Bazley's bounds for two anyons with statistics parameter 2/3 in a trap, with inverse-quartic repulsion

Two anyons in a plane gain the phase exp(iπα), α = 2/3, on exchange, and their wavefunction vanishes at contact. They have H = ½(p₁² + p₂² + r₁² + r₂²) + V in oscillator units, with V = 50/r⁴ at distance r. E is the lowest level with relative angular momentum −2 + α and an unexcited centre of mass.

Bounds are rounded outwards (lower ones down, upper ones up); a tiny safety margin can shift even round values. Gaps and other percentages come from the printed numbers.

Write the state as f(r) times the free r^(4/3) exp(−r²/4). On f, H = 10/3 + K + V, and means ⟨…⟩ have the weight r^(11/3) exp(−r²/2). Here Krᵏ = k rᵏ − k(k + 8/3) rᵏ⁻², so Kr² = −28/3 + 2r². ⟨Krᵏ⟩ = 0 gives ⟨r⁻⁴⟩ = 9/16, ⟨r⁻²⟩ = 3/8, ⟨r²⟩ = 14/3, ⟨r⁴⟩ = 280/9, ⟨r⁶⟩ = 7280/27 and ⟨r⁸⟩ = 232960/81.

K has eigenfunctions f₀ = 1 and f₁ = 1 − (3/14)r², at 0 and 2, and ⟨f₁²⟩ = ⟨1 − (3/7)r² + (9/196)r⁴⟩ = 1 − 2 + 10/7 = 3/7. If P projects on the first n, Schwarz's inequality gives Bazley's V ≥ P(PV⁻¹P)⁻¹P. K plus this smaller operator is an n × n matrix with all other levels untouched, so its levels are lower bounds. V⁻¹ = r⁴/50 needs
⟨f₀|r⁴|f₀⟩ = ⟨r⁴⟩ = 280/9
⟨f₀|r⁴|f₁⟩ = ⟨r⁴ − (3/14)r⁶⟩ = 280/9 − 520/9 = −80/3
⟨f₁|r⁴|f₁⟩ = ⟨r⁴ − (3/7)r⁶ + (9/196)r⁸⟩ = 280/9 − 1040/9 + 8320/63 = 1000/21.
Normalized, V⁻¹ ≈ [[0.6222, −0.8147], [−0.8147, 2.222]], which is inverted before rounding.
n = 1 gives the level 50/(280/9) ≈ 1.607 < 2, so E − 10/3 ≥ 1.607.
For n = 2, inverting and adding K gives [[3.091, 1.133], [1.133, 2.865]], with lowest eigenvalue 2.978 − √(0.113² + 1.133²) ≈ 1.839 < 4, so E − 10/3 ≥ 1.839.

From above, ⟨1/r⁴ − (3/14)/r²⟩ = 9/16 − 9/112 = 27/56 and ⟨1/r⁴ − (3/7)/r² + 9/196⟩ = 9/16 − 9/56 + 9/196 = 351/784 give the Ritz matrix [[28.125, 36.824], [36.824, 54.232]], with lowest eigenvalue 41.1785 − √(13.0535² + 36.824²) ≈ 2.109. Here are the bounds on E − 10/3, with gaps relative to V's shift of this level, about 1.87.
n | lower | upper | gap
1 | 1.607 | 28.126 | 1418%
2 | 1.839 | 2.110 | 14%
4 | 1.852 | 1.893 | 2.2%
8 | 1.8688 | 1.8711 | 0.12%
16 | 1.87066 | 1.87081 | 0.0080%
32 | 1.8706891 | 1.8706941 | 0.00027%
The last step divides the gap by 0.0080/0.00027 ≈ 30, and 86% of the rest is the lower bound's, measured from the middle of the final enclosure. Inner projections and Rayleigh–Ritz on 24 powers of r, odd ones included (0.22 s), give 1.870693408 ≤ E − 10/3 ≤ 1.870693423. Altogether 5.204026741 ≤ E ≤ 5.204026757.